Delsarte–Yudin bounds for 30 particles on the sphere S² with the Riesz repulsion 1/r⁵

N = 30 classical particles lie on the unit sphere in ℝ³, and r is the chord between two. The energy E sums 1/r⁵ over all 435 pairs, and E₀ is its minimum.

Bounds are rounded outwards (lower ones down, upper ones up). Gaps come from the printed bounds.

With t = x·y = 1 − r²/2, a pair has f(t) = 1/(2 − 2t)^(5/2). The zonal polynomials of S² are P₁ = t, P₂ = (3t² − 1)/2, P₃ = (5t³ − 3t)/2, P₄ = (35t⁴ − 30t² + 3)/8, P₅ = (63t⁵ − 70t³ + 15t)/8, P₆ = (231t⁶ − 315t⁴ + 105t² − 5)/16, P₇ = (429t⁷ − 693t⁵ + 315t³ − 35t)/16, … By the addition theorem, each structure factor S_k = 1 + (1/15) Σ_pairs P_k(t) is a sum of squares. For h = Σ c_k P_k,
E = 450 c₀ − 15 h(1) + Σ_pairs (f − h) + 15 Σ_(k≥1) c_k S_k,
so E₀ ≥ 450 c₀ − 15 h(1) if h ≤ f and c₁, c₂, … ≥ 0.

Where should h touch f? The uniform moments are ⟨t^j⟩ = 0, 1/3, 0, 1/5, 0, 1/7, 0, 1/9, 0, … If S₁ to S_m vanished, a particle's 29 partners would have Σ t^j = 30⟨t^j⟩ − 1 = −1, 9, −1, 5, −1, 23/7, −1, 7/3, −1, … up to j = m. Rule m, the Gauss or Radau quadrature for these sums, puts w partners at each root t of a polynomial. As f's derivatives are nonnegative, its Hermite interpolant there is an h ≤ f. Each has c_k ≥ 0, and proves E₀ ≥ 15 Σ w f. The last column is the rule's own 1 + Σ w P_(m+1)(t), which no real configuration can make negative. All entries are calculated from the unrounded t and w.
m | polynomial | t (w) | f(t) | lower bound | S_(m+1)
1 | 29t + 1 | −1/29 (29) | 0.1624 | 70 | −13
2 | (t + 1)(7t − 2) | −1 (7.22), 2/7 (21.78) | 0.03125, 0.4100 | 137 | −14
3 | 13t² + t − 4 | −0.594 (14.4), 0.518 (14.6) | 0.05506, 1.094 | 251 | −9.4
4 | (t + 1)(10t² − 3t − 2) | −1 (3.18), −0.322 (14.7), 0.622 (11.12) | 0.03125, 0.08802, 2.008 | 355 | −9.5
5 | 35t³ + 5t² − 19t − 1 | −0.787 (7.89), −0.052 (12.68), 0.696 (8.43) | 0.04143, 0.1557, 3.470 | 473 | −6.6
6 | (t + 1)(21t³ − 5t² − 9t + 1) | −1 (1.75), −0.603 (9.23), 0.108 (11.03), 0.734 (6.99) | 0.03125, 0.05432, 0.2350, 4.832 | 554.0 | −5.8
7 | 49t⁴ + 14t³ − 36t² − 6t + 3 | −0.874 (4.73), −0.400 (8.95), 0.231 (9.29), 0.757 (6.03) | 0.03676, 0.07624, 0.3412, 6.083 | 610.6 | −3.1
8 | (t + 1)(21t⁴ − 14t² + 1) | −1 (1), −0.765 (5.68), −0.285 (8.32), 0.285 (8.32), 0.765 (5.68) | 0.03125, 0.04271, 0.09440, 0.4093, 6.607 | 629.6 | 0
The rule for m = 9 is the same. Rule 8 has S₁₀ = 9.5, S₁₁ = 0, S₁₂ = −1.7, S₁₃ = 0, S₁₄ = 0.80.

For an explicit h of degree 6, round the nodes to −1, −0.6, −0.6, 0.1, 0.1, 0.7, 0.7 (doubled where h is tangent). Calculated unrounded and shown to 3 decimals, f's divided differences are
order 0: 0.031, 0.055, 0.055, 0.23, 0.23, 3.586, 3.586
order 1: 0.058, 0.085, 0.251, 0.639, 5.593, 29.884
order 2: 0.067, 0.236, 0.555, 8.257, 40.485
order 3: 0.154, 0.455, 5.925, 53.712
order 4: 0.274, 4.208, 36.759
order 5: 2.314, 25.04
order 6: 13.368
h = 0.031 + 0.058(t + 1) + 0.067(t + 1)(t + 0.6) + 0.154(t + 1)(t + 0.6)² + 0.274(t + 1)(t + 0.6)²(t − 0.1) + 2.314(t + 1)(t + 0.6)²(t − 0.1)² + 13.368(t + 1)(t + 0.6)²(t − 0.1)²(t − 0.7)
= 0.15 + 0.907t − 0.475t² − 6.295t³ + 1.292t⁴ + 19.692t⁵ + 13.368t⁶
= 2.16 + 5.57 P₁ + 6.788 P₂ + 6.234 P₃ + 4.462 P₄ + 2.501 P₅ + 0.926 P₆.
Here f − h = (t + 1)(t + 0.6)²(t − 0.1)²(t − 0.7)² f⁽⁷⁾(ξ)/5040 ≥ 0, h(1) = 28.641 and E₀ ≥ 542.

Rule 8 violates S₁₂ ≥ 0. Linear programs go further, with h ≤ f proved in interval arithmetic.
degree | k > 8 held at S_k ≈ 0 | nearest shells t (w) with w ≥ 0.01, uncertified | lower bound | next S_k ≤ −0.002 (k ≤ 26) | seconds
12 | 12 | −0.197 (4.83), 0.295 (8.04), 0.766 (5.64) | 631.2 | S₁₃ = −1.5 | 0.2
13 | 11, 12, 13 | −0.045 (2.26), 0.304 (7.63), 0.766 (5.61) | 632.2 | S₁₄ = −1.5 | 0.2
14 | 11, 12, 13, 14 | 0.09 (2.49), 0.321 (6.68), 0.767 (5.58) | 633.3 | S₁₅ = −1.4 | 0.3
15 | 11, 12, 13, 14, 15 | 0.177 (3.8), 0.347 (5.03), 0.767 (5.55) | 634.1 | S₁₉ = −0.65 | 0.3
26 | 11, 12, 13, 14, 15, 19, 22, 23, 24 | 0.19 (4.09), 0.352 (4.66), 0.767 (5.55) | 634.2 | – | 0.3

The best of 1000 numerical descents has, numerically, the point group D2, 8 kinds of site and the Delaunay coordinations 5 (×12), 6 (×18), with t from −1 to 0.796. Its verified energy gives 634.2 ≤ E₀ ≤ 653.4. Relative to the upper bound, the gap is 89% at degree 1, 79% at 2, 62% at 3, 46% at 4, 28% at 5, 15% at 6, 6.6% at 7, 3.6% at 8, 3.4% at 12, 3.2% at 13, 3.1% at 14, 3.0% at 15 and 2.9% at 26.

Of the remaining gap of 19.2, Σ (f − h) supplies 55.5% (all shares are uncertified, and from unrounded values). Here the trial's pairs are assigned to the relaxed optimum's nearest shell in t, for the first 7 of 10:
r | partners, relaxed | partners, trial | share of gap
0.682 | 5.55 | 5.6 | 49.1%
1.138 | 4.66 | 4 | 4.5%
1.272 | 4.09 | 4.4 | 0.2%
1.492 | 0.16 | 1.87 | 0.1%
1.595 | 6.43 | 3.87 | under 0.1%
1.707 | 1.90 | 3.2 | 0.1%
1.847 | 0.82 | 1.73 | under 0.1%
The S_k supply 44.5%, with 13.7% from those that the next table leaves out. Forbidding P_k at degree 26 adds the last column to the relative gap. A 0 means zero within the solvers' tolerance.
k | c_k | relaxed S_k | trial S_k | share of gap | loss
1 | 8.76 | 0 | 0 | 0% | 94%
2 | 11.4 | 0 | 0.0016 | 1.4% | 83%
6 | 4.07 | 0 | 0.023 | 7.4% | 20%
7 | 1.85 | 0 | 0.0025 | 0.4% | 11%
8 | 0.534 | 0 | 0.12 | 5.0% | 2.3%
9 | 0 | 0.89 | 1.9 | 0% | 0
10 | 0 | 7.7 | 5.2 | 0% | 0
11 | 0.147 | 0 | 0.79 | 9.2% | 0.13%
12 | 0.254 | 0 | 0.37 | 7.4% | 0.29%

No slack term can exceed the gap, so a ground state has every r ≥ 0.47 (by interval bounds on the last f − h; the trial's least is 0.638) and S₁ ≤ 19.2/(15c₁) ≤ 0.15, or |Σx| ≤ 2.2.